Effective mass along ∇x from the ground state's density, in a centred rectangular lattice with plane group cm

In the infinite continuum, H = −∇² + (∇²√ρ)/√ρ has ground state √ρ, where

ρ = 1 + 0.35 C₁ + 0.35 C₂
C₁ = cos x sin y
C₂ = sin 2y

The coordinates are the phases of the reciprocal basis vectors, in which ∇² = ∂x² + 0.75∂y². For small k along ∇x the lowest band is φ|k|². Bound φ = m/m*, which is also a mean-field condensate's superfluid fraction at this density.

Bounds are rounded outwards (lower ones down, upper ones up). Percentages come from the printed numbers.

For periodic u, the state √ρ exp(iκ(x + u)) has energy κ²J, where J = ⟨ρ|∇(x + u)|²⟩ is a mean over the cell. The best u is exact to order κ², so φ = min J. Subdividing the cell proves 0.38 ≤ ρ ≤ 1.62, so φ ≥ 0.38. By Cauchy–Schwarz, any conserved current also gives a lower bound. A uniform one gives φ ≥ 1/⟨1/ρ⟩ ≥ 0.89, and straight streamlines (Leggett) the mean of each line's harmonic mean, φ ≥ 0.96. At fixed x, ρ averages to 1, so no u(x) improves on φ ≤ 1.

Any u has a residual r = ∇·ρ∇(x + u), and correcting it would lower J by exactly ⟨r (−∇·ρ∇)⁻¹ r⟩. Replacing ρ there by its extremes puts the minimum between J − R/0.38 and J − R/1.62, where R = ⟨r (−∇²)⁻¹ r⟩. These five waves are needed, with −∇²f = tf:

wave | t | mean square
f₁ = sin x sin y | 1.75 | 1/4
f₂ = sin x cos y | 1.75 | 1/4
f₃ = sin 2x | 4 | 1/2
f₄ = sin 2x cos 2y | 7 | 1/4
f₅ = sin x cos 3y | 7.75 | 1/4

∇x·∇C₁ = −f₁ and ∇x·∇C₂ = 0. So u = 0 has r = −0.35 f₁ and R = 0.35²×(1/4)/1.75 ≈ 0.01750, giving 0.953 ≤ φ ≤ 0.990, which gains nothing from below. Next vary u in f₁.

−∇·(C₁∇f₁) = (1/2) f₃ − (7/8) f₄
−∇·(C₂∇f₁) = (1/8) f₂ − (13/8) f₅

With coefficient c₁, J = 1 + 0.175 c₁ + 0.4375 c₁². Near its minimum, u = −0.2 f₁ has J ≈ 0.98250 and
r = 0.00875 f₂ + 0.035 f₃ − 0.06125 f₄ − 0.11375 f₅.
Then R ≈ 0.000715 (58% from f₅, 21% from f₃, 19% from f₄ and the rest from f₂), so 0.9806 ≤ φ ≤ 0.9821. The best u has the symmetry of ∇x·∇ρ, and all such waves up to a cutoff give:

symmetrized waves in u | J ≤ | φ ≥ | φ ≤ | width/(1 − φ) | time
2 with t ≤ 1.75 | 0.9825 | 0.9806 | 0.9821 | 8.2% | 0.8 ms
5 with t ≤ 7 | 0.98219 | 0.98099 | 0.98191 | 5.0% | 0.5 ms
11 with t ≤ 15.75 | 0.981725 | 0.981643 | 0.981706 | 0.34% | 0.6 ms
26 with t ≤ 31 | 0.9816895 | 0.9816876 | 0.9816890 | 0.0076% | 0.6 ms
58 with t ≤ 67 | 0.98168862 | 0.98168858 | 0.98168861 | 0.00016% | 6 ms

So 1.01865295 ≤ m*/m ≤ 1.01865299. Second order in ρ − 1 gives 1 − 0.01750, which is provably too high, by about 4.4% of 1 − φ. Along ∇y, φ lies in [0.9203, 0.9204], so that direction is heavier.

Changing the modulation gives:

ρ | second order | certified φ
1 + 0.175 C₁ + 0.175 C₂ | 0.9956 | [0.9955, 0.9956]
1 + 0.35 C₂ | 1 | 1
1 + 0.35 C₁ | 0.9825 | [0.9821, 0.9822]